Quantum Max Cut on a 3-regular graph with 12 vertices and 18 edges, with weights

On 12 qubits, hᵢⱼ = (1 − SWAPᵢⱼ)/2 projects on a singlet. Bound the top eigenvalue λ of Σ w hᵢⱼ over the 18 edges:
w = 3 on 1–6, 2–4, 5–6, 8–12, 9–10, 10–11
w = 2 on 1–2, 4–5, 8–9, 11–12
w = 1 on 1–9, 2–3, 3–4, 3–10, 5–11, 6–7, 7–8, 7–12

Bounds are rounded outwards (lower ones down, upper ones up). Percentages come from the printed bounds, and the share of λ that the matching achieves is rounded down.

Any state's score bounds λ from below. A maximum cut, {1,4,5,7,10,12} | {2,3,6,8,9,11}, misses 2–3, 4–5, 7–12, 8–9, and scores 28/2 as a product state. Singlets on the matching 1–9, 2–4, 5–6, 8–12, 10–11 leave 1/4 on the other edges, and score 13 + 21/4 = 18.25.

From above, a star of d edges has Σh ≤ (d+1)/2, so the positive parts of 2⟨h⟩ − 1 form a fractional matching. Its dual, yᵢ + yⱼ ≥ w with y = 5/2 on {6,10}, 3/2 on {2,4,8,12} and 1/2 on {1,5,9,11} (0 elsewhere), gives λ ≤ (34 + 13)/2 = 23.5.

Squares of Hermitian operators are nonnegative, and expand by h² = h and {hᵢⱼ, hᵢₖ} = (hᵢⱼ + hᵢₖ − hⱼₖ)/2. Images are under the 4 symmetries generated by (1 5)(2 4)(8 12)(9 11) and (1 9)(2 8)(3 7)(4 12)(5 11)(6 10).
  (6 − 3h₁,₂ − 4h₁,₆ − 2h₁,₉)² = 36 − 18h₁,₂ − 22h₁,₆ − 13h₁,₉ − 6h₂,₆ − 3h₂,₉ − 4h₆,₉, weight 11, 4 images
  (7 − 4h₁,₂ − 2h₂,₃ − 5h₂,₄)² = 49 − 26h₁,₂ − 15h₂,₃ − 30h₂,₄ − 4h₁,₃ − 10h₁,₄ − 5h₃,₄, weight 14, 4 images
  (8 − 5(h₁,₆ + h₅,₆) − 2h₆,₇)² = 64 − 37.5(h₁,₆ + h₅,₆) − 18h₆,₇ − 12.5h₁,₅ − 5(h₁,₇ + h₅,₇), weight 16, 2 images
The weighted sum is ≥ 0, with constant 4×11×36 + 4×14×49 + 2×16×64 = 6376. Dropping non-edges, each coefficient of −h should reach 281w:
  1–2, 4–5, 8–9, 11–12: 11×18 + 14×26 = 562
  1–6, 5–6, 9–10, 10–11: 11×22 + 16×37.5 = 842, short by 1 each
  1–9, 5–11: 2×11×13 = 286
  2–3, 3–4, 7–8, 7–12: 14×15 + 14×5 = 280, short by 1 each
  2–4, 8–12: 2×14×30 = 840, short by 3 each
  3–10, 6–7: 16×18 = 288
Since h ≤ 1, λ ≤ (6376 + 14)/281 < 22.7403.

Diagonalization certifies 20.26586 ≤ λ ≤ 20.26587. Measured from the lower end, the stars are 16% off and these squares 12%. At level k of a hierarchy, a semidefinite program finds the best sum of squares of degree-k polynomials in Paulis or swaps:
  Pauli level 1 (22 moments): λ ≤ 26.9675, 33% off
  swap level 1 (427 moments, 0.2 s): λ ≤ 20.7953, 2.6% off
  Pauli level 2 (427 moments, 0.4 s): λ ≤ 20.3742, 0.53% off
  swap level 1 plus products of two edges (1689 moments, 4 s): λ ≤ 20.26609, 0.0011% off

Uncertified ⟨h⟩ at swap level 1 (in brackets, the top eigenstate), for one edge of each symmetry class: 0.54 (0.34) on 1–2, 0.67 (0.71) on 1–6, 0.63 (0.61) on 1–9, 0.35 (0.26) on 2–3, 0.78 (0.97) on 2–4, 0.54 (0.47) on 3–10. The relaxation puts 4.066 on the 10 pairs within {1,2,4,5,6}, where a total spin ≥ 1/2 allows (5 − 1)(5 + 3)/8 = 4. That constraint with its symmetry images gives 20.7311, closing 12% of the gap. Summed before rounding, the relaxation puts 3.201 on 1–2, 1–6, 2–4, 4–5, 5–6 (unweighted), whose top eigenvalue is ≈ 3.118. That constraint with its symmetry images gives 20.6912, closing 20% of the gap.

Total spin 6 scores 0. For each lower total spin S, the top eigenvalue, and its bound from swap level 1 with ⟨hS²⟩ = S(S+1)⟨h⟩ imposed:
  S = 5, irrep [11,1], dimension 12 − 1 = 11: x/2 ≈ 5.754, where x⁴ − 20x³ + 117x² − 234x + 140 = 0; bound 5.882
  S = 4, irrep [10,2], dimension 66 − 12 = 54: 11.048; bound 11.515
  S = 3, irrep [9,3], dimension 220 − 66 = 154: 15.230; bound 16.219
  S = 2, irrep [8,4], dimension 495 − 220 = 275: 19.387; bound 19.604
  S = 1, irrep [7,5], dimension 792 − 495 = 297: 20.161; bound 20.692
  S = 0, irrep [6,6], dimension 924 − 792 = 132: 20.266; bound 20.776
Only S = 0 and 1 have bounds reaching λ.

By the printed squares alone, the matching achieves 18.25/22.7403 ≥ 80.2% of λ.